Two coupled potential curves

(a) A particle on the line with two internal states has H = −d²/dx² + [[V₁, C], [C, V₂]] (ħ²/2m = 1), with V₁ = x² + 4x, V₂ = x² − 4x + 1 and C = 2. Enclose its lowest energy E₀.
(b) As in (a), with V₂ = x² − 4x + 2.

Bounds are rounded outwards (lower ones down, upper ones up). Gaps and percentages come from the rounded numbers as printed.

(a) Each channel obeys −d²/dx² ≥ W′ − W² with a W of its own. So with Uᵢ = Vᵢ + Wᵢ′ − Wᵢ², H ≥ E if U₁ > E and (U₁ − E)(U₂ − E) ≥ C² everywhere.

The uncoupled oscillators' W₁ = x + 2 and W₂ = x − 2 give the constants −3 and −2, so E₀ ≥ −5/2 − √((1/2)² + 4) = −5/2 − √17/2 > −4.562.

Take W₁ = W₂ = 0, and E = −9/2. Then
  U₁ − E = x² + 4x + 9/2 = (x + 2)² + 1/2
  U₂ − E = x² − 4x + 11/2
  (U₁ − E)(U₂ − E) − C² = x⁴ − 6x² + 4x + 83/4 = (x + 2)²[(x − 2)² + 1] + x² + 3/4
so E₀ ≥ −9/2 = −4.5.

Take W₁ = 5x/6 + 5/3 and W₂ = x/2 − 2/3, and E = −7/2. Then
  U₁ − E = 11x²/36 + 11x/9 + 14/9 = (11/36)(x + 2)² + 1/3
  U₂ − E = 3x²/4 − 10x/3 + 41/9
  (U₁ − E)(U₂ − E) − C² = 11x⁴/48 − 11x³/108 − 491x²/324 + 31x/81 + 250/81 = (11/48)(x² − 2x/9 − 10/3)² + (1/972)(x + 21)² + 7/81
so E₀ ≥ −7/2 = −3.5.

Upper bound. Put exp(−a(x − bᵢ)²/2) in channel i, with overlap exp(−a(b₁ − b₂)²/4). For a = 1, b₁ = −2 and b₂ = −3/2, the channels' energies are 1/2 + 1/2 − 4 = −3 and 1/2 + 1/2 + 37/4 = 41/4, and their coupling is 2e^(−1/16). So E₀ ≤ 29/8 − √((53/8)² + 4e^(−1/8)) < −3.261.

So −3.500 ≤ E₀ ≤ −3.261, a gap of 25% of the height above the lower adiabatic curve's minimum (0.964). Numerically (uncertified) E₀ ≈ −3.2712. On the same scale the lower bounds −4.562, −4.500 and −3.500 miss it by 134%, 127% and 24%, and the upper by 1.1%.

(b) The uncoupled oscillators' W₁ = x + 2 and W₂ = x − 2 give the constants −3 and −1, so E₀ ≥ −2 − √(1² + 4) = −2 − √5 > −4.237.

Take W₁ = W₂ = x/3 + 2/3, and E = −4. Then
  U₁ − E = 8x²/9 + 32x/9 + 35/9 = (8/9)(x + 2)² + 1/3
  U₂ − E = 8x²/9 − 40x/9 + 53/9
  (U₁ − E)(U₂ − E) − C² = 64x⁴/81 − 64x³/81 − 64x²/9 + 296x/81 + 1531/81 = (64/81)(x² − x/2 − 37/8)² + 2
so E₀ ≥ −4.

Take W₁ = 11x/12 + 7/4 and W₂ = x/4 − 1/4, and E = −67/20. Then
  U₁ − E = 23x²/144 + 19x/24 + 289/240 = (23/144)(x + 57/23)² + 77/345
  U₂ − E = 15x²/16 − 31x/8 + 443/80
  (U₁ − E)(U₂ − E) − C² = 115x⁴/768 + 71x³/576 − 6073x²/5760 − 271x/960 + 51227/19200 = (x + 11/5)²[(115/768)(x − 617/345)² + 17371/273240] + (52/1485)(x − 11/10)²
so E₀ ≥ −67/20 = −3.35.

For a = 1, b₁ = −2 and b₂ = −3/2, the channels' energies are 1/2 + 1/2 − 4 = −3 and 1/2 + 1/2 + 41/4 = 45/4, and their coupling is 2e^(−1/16). So E₀ ≤ 33/8 − √((57/8)² + 4e^(−1/8)) < −3.243.

So −3.350 ≤ E₀ ≤ −3.243, a gap of 11% of the height above the lower adiabatic curve's minimum (0.972). Numerically (uncertified) E₀ ≈ −3.2498. On the same scale the lower bounds −4.237, −4.000 and −3.350 miss it by 102%, 77% and 10%, and the upper by 0.70%.